10 + 4 unequal charges on the sphere S² with the long-range repulsion −r

14 classical particles lie on the unit sphere in ℝ³: 10 of kind A with charge q = 1 and 4 of kind B with charge q = 3. A pair at chord distance r has the energy qq′ times −r. Enclose the lowest total energy E₀.

Bounds are rounded outwards (lower ones down, upper ones up). Unless stated otherwise, gaps come from the printed bounds, and shares of the gap are rounded so that they add up.

With t = x·y = 1 − r²/2, two unit charges have f(t) = −(2 − 2t)^(1/2). The zonal polynomials of S² are P₁ = t, P₂ = (3t² − 1)/2, P₃ = (5t³ − 3t)/2, P₄ = (35t⁴ − 30t² + 3)/8, … By the addition theorem, Σ_ij z_i z_j P_k(t_ij) ≥ 0 for any weights z.

First take z = q. Then any h = Σ c_k P_k ≤ f with c₁, c₂, … ≥ 0 gives E₀ ≥ [484c₀ − 46h(1)]/2, as Σq = 22 and Σq² = 46. That is the Delsarte–Yudin problem for M = 242/23 ≈ 10.522 equal particles. If their low multipoles vanished, a particle's partners would have Σ t^j = M⟨t^j⟩ − 1, with the uniform average ⟨t^j⟩, that is −1, 2.5072, −1, 1.1043, −1, … The best h of degree m touches f at the nodes t of their Gauss or Radau rule, with weights w, and proves 23 Σ w f. The table uses the unrounded t and w.
m | t (w) | f(t) | lower bound
1 | −0.105 (9.52) | −1.487 | −325.58
2 | −1 (2.28), 0.177 (7.24) | −2.000, −1.283 | −318.60
3 | −0.658 (4.31), 0.351 (5.22) | −1.821, −1.139 | −316.974
4 | −1 (0.71), −0.517 (4.1), 0.387 (4.72) | −2.000, −1.742, −1.108 | −316.821

A single h touches f at the same t for all pairs, whatever their charges. Instead give pairs of the kinds a and b their own h_ab = c_ab + Σ G_k[a, b] P_k ≤ f. If the matrices G_k are positive semidefinite, each multipole term T_k = ½ Σ_ij q_i q_j G_k[a_i, a_j] P_k(t_ij) is nonnegative, and E is a constant plus Σ_pairs qq′(f − h_ab) + Σ T_k. A certificate of degree 4, checked in interval arithmetic, is
h_AA = −1.34185 + 0.783 P₁ + 0.1647 P₂ + 0.06 P₃ + 0.02 P₄
h_AB = −1.3478 + 0.7619 P₁ + 0.139 P₂ + 0.0359 P₃ + 0.0059 P₄
h_BB = −1.35631 + 0.7414 P₁ + 0.1174 P₂ + 0.0215 P₃ + 0.0018 P₄
The G_k pass an exact positivity test, with determinants 2.5×10⁻⁵, 1.5×10⁻⁵, 1.2×10⁻⁶, 1.2×10⁻⁶. The constant is qq′c_ab for each pair, less ½q² Σ_k G_k[a, a] for each particle:
E₀ ≥ 45 × (−1.34185) + 120 × (−1.3478) + 54 × (−1.35631) − 5 × 1.0277 − 18 × 0.8821 = −316.37629.

Semidefinite programs give the best certificates. The middle columns are the dual optimum's nearest shell with at least 0.05 partners, as t (partners), and are uncertified.
degree | A around A | A around B | B around B | lower bound | seconds
1 | 0.012 (9) | −0.097 (10) | −0.219 (3) | −325.36 | 0.04
2 | 0.345 (7.57) | 0.18 (6.89) | −0.009 (2.67) | −318.35 | 0.08
4 | 0.669 (4.15) | 0.333 (5.01) | 0.083 (2.24) | −316.369 | 0.1
5 | 0.69 (3.83) | 0.376 (4.15) | 0.088 (2.44) | −316.2764 | 0.1
6 | 0.704 (3.83) | 0.402 (3.01) | 0.118 (2.7) | −316.2283 | 0.2
10 | 0.713 (3.75) | 0.387 (2.93) | 0.133 (2.71) | −316.2233 | 0.3
18 | 0.714 (3.71) | 0.388 (2.94) | 0.132 (2.7) | −316.2226 | 0.6

The best of 800 numerical descents (point group Cs) has its nearest pairs in these ranges (up to four in a row).
pairs | t (partners) | energy of all such pairs
A around A | 0.79 to 0.55 (3.6), 0.46 (0.4), 0.28 to 0.25 (0.6), 0.11 to 0.08 (2) | −53.90299
A around B | 0.46 to 0.36 (3), 0.005 (0.25), −0.13 to −0.21 (1.5), −0.36 (1) | −184.95037
B around B | 0.14 to 0.09 (2.5), −0.95 (0.5) | −77.33876
So −316.2226 ≤ E₀ ≤ −316.1921. Relative to the correlation energy (the 24.19 saved over random positions), the gap is 2.6% with a single h of degree 4, and with matrices 38% at degree 1, 8.9% at 2, 0.73% at 4, 0.35% at 5, 0.15% at 6, 0.13% at 10 and 0.13% at 18.

From unrounded values, the last gap comes from f − h on AA pairs (21%), T₆ (21%), f − h on AB pairs (18%), T₇ (14%) and other terms, each no larger (26% in all). In the degree-18 certificate, the top eigenvectors of G₁, G₂, …, times the charges, weight a B 2.9, 2.43, 1.56, 0.48 times as much as an A, against the charge ratio 3.